An image state outside a metal in a parallel magnetic field

The image charge is 1, and its plane lies β = 3 behind the wall, so v = 0.25/(z + 3). In atomic units H = −½ d²/dz² + V on the continuum z > 0, with a hard wall at 0 and V = −v + 0.00005z², for B = 0.01 and an orbit centred on the wall. Enclose E, the third level.

Bounds are rounded outwards (lower ones down, upper ones up), and coefficients so as to lower each tangent and raise the parabola; even an exact value may get a small safety margin. Gaps and percentages come from the printed numbers.

Near 0, v ≈ 1/12 − (1/36)z, and far out v ≈ 0.25/z − 0.75/z². Since V ≥ −0.25/z, the Coulomb level with two nodes, n = 3, gives E ≥ −0.25²/(2·3²) = −1/288. V is convex in 1/z, so it lies above its tangent at z = 16, 0.03632 − 0.5869/z. Hence E ≥ 0.03632 − 0.5869²/(2·3²) ≥ 0.01718. V is concave in z², so it lies below the parabola −0.01439 + 0.0000591z² that touches at z = 22. Its frequency is ω = √0.0001182, so E ≤ −0.01439 + 5.5ω ≤ 0.04541.

Some values, each from the unrounded v:
z | z·v | V | tangent | parabola
0.6 | 0.0417 | −0.0694 | −0.942 | −0.0144
2 | 0.100 | −0.0498 | −0.257 | −0.0142
5 | 0.156 | −0.0300 | −0.0811 | −0.0129
10 | 0.192 | −0.0142 | −0.0224 | −0.00848
20 | 0.217 | 0.00913 | 0.00698 | 0.00925
30 | 0.227 | 0.0374 | 0.0168 | 0.0388
50 | 0.236 | 0.120 | 0.0246 | 0.133
100 | 0.243 | 0.498 | 0.0305 | 0.577

Temple's E ≥ ⟨H⟩ − variance/(ρ − ⟨H⟩) needs a floor ρ under all but three levels. The tangent at z = 19, with n = 4, gives 0.0526 − 0.8724²/(2·4²) ≥ 0.02881, which is below E. Counting nodes in a staircase below V gives ρ = 0.061.

Lehmann's and Ritz's bounds from z (1 + αz)exp(−αz), with a geometric sequence of α chosen afresh in each row. The moments (uncertified) are Ritz's, and the variance is that of the mixture with the highest Temple bound. Gaps are relative to the last ⟨v⟩.
functions | first α | ratio | ⟨z⟩ | ⟨v⟩ | variance | lower | upper | gap/⟨v⟩ | seconds, given the α
3 | 0.17 | 1.3 | 20.1 | 0.0184 | 2.8e-4 | 0.018 | 0.050 | 2.2 | 0.03
4 | 0.2 | 1.2 | 23.5 | 0.0136 | 2.0e-4 | 0.032 | 0.046 | 0.97 | 0.03
5 | 0.2 | 1.3 | 22.3 | 0.0139 | 1.2e-4 | 0.0362 | 0.0433 | 0.49 | 0.04
7 | 0.2 | 1.2 | 20.3 | 0.0145 | 2.3e-5 | 0.03996 | 0.04090 | 0.065 | 0.05
10 | 0.1 | 1.2 | 20.3 | 0.0144 | 7.6e-6 | 0.04044 | 0.04073 | 0.020 | 0.07
14 | 0.1 | 1.2 | 20.3 | 0.0144 | 1.4e-6 | 0.040644 | 0.040685 | 0.0028 | 0.1
19 | 0.1 | 1.2 | 20.3 | 0.0144 | 2.2e-7 | 0.0406755 | 0.0406813 | 4.0e-4 | 0.1

So 0.0406755 ≤ E ≤ 0.0406813. Half of the variance comes from z < 37 with three functions, and from z < 35 with 19. Relative to ⟨v⟩, the earlier lower bounds fall short of the best upper one by 307% (Coulomb) and 163% (tangent).

Varying B:
B | tangent | parabola | lower | upper
0.0035 | 0.00203 | 0.01319 | 0.009589 | 0.009592
0.007 | 0.00986 | 0.03028 | 0.025926 | 0.025937
0.01 | 0.01718 | 0.04541 | 0.040675 | 0.040682
0.014 | 0.02703 | 0.0659 | 0.060793 | 0.060863
0.028 | 0.0648 | 0.13925 | 0.13346 | 0.13357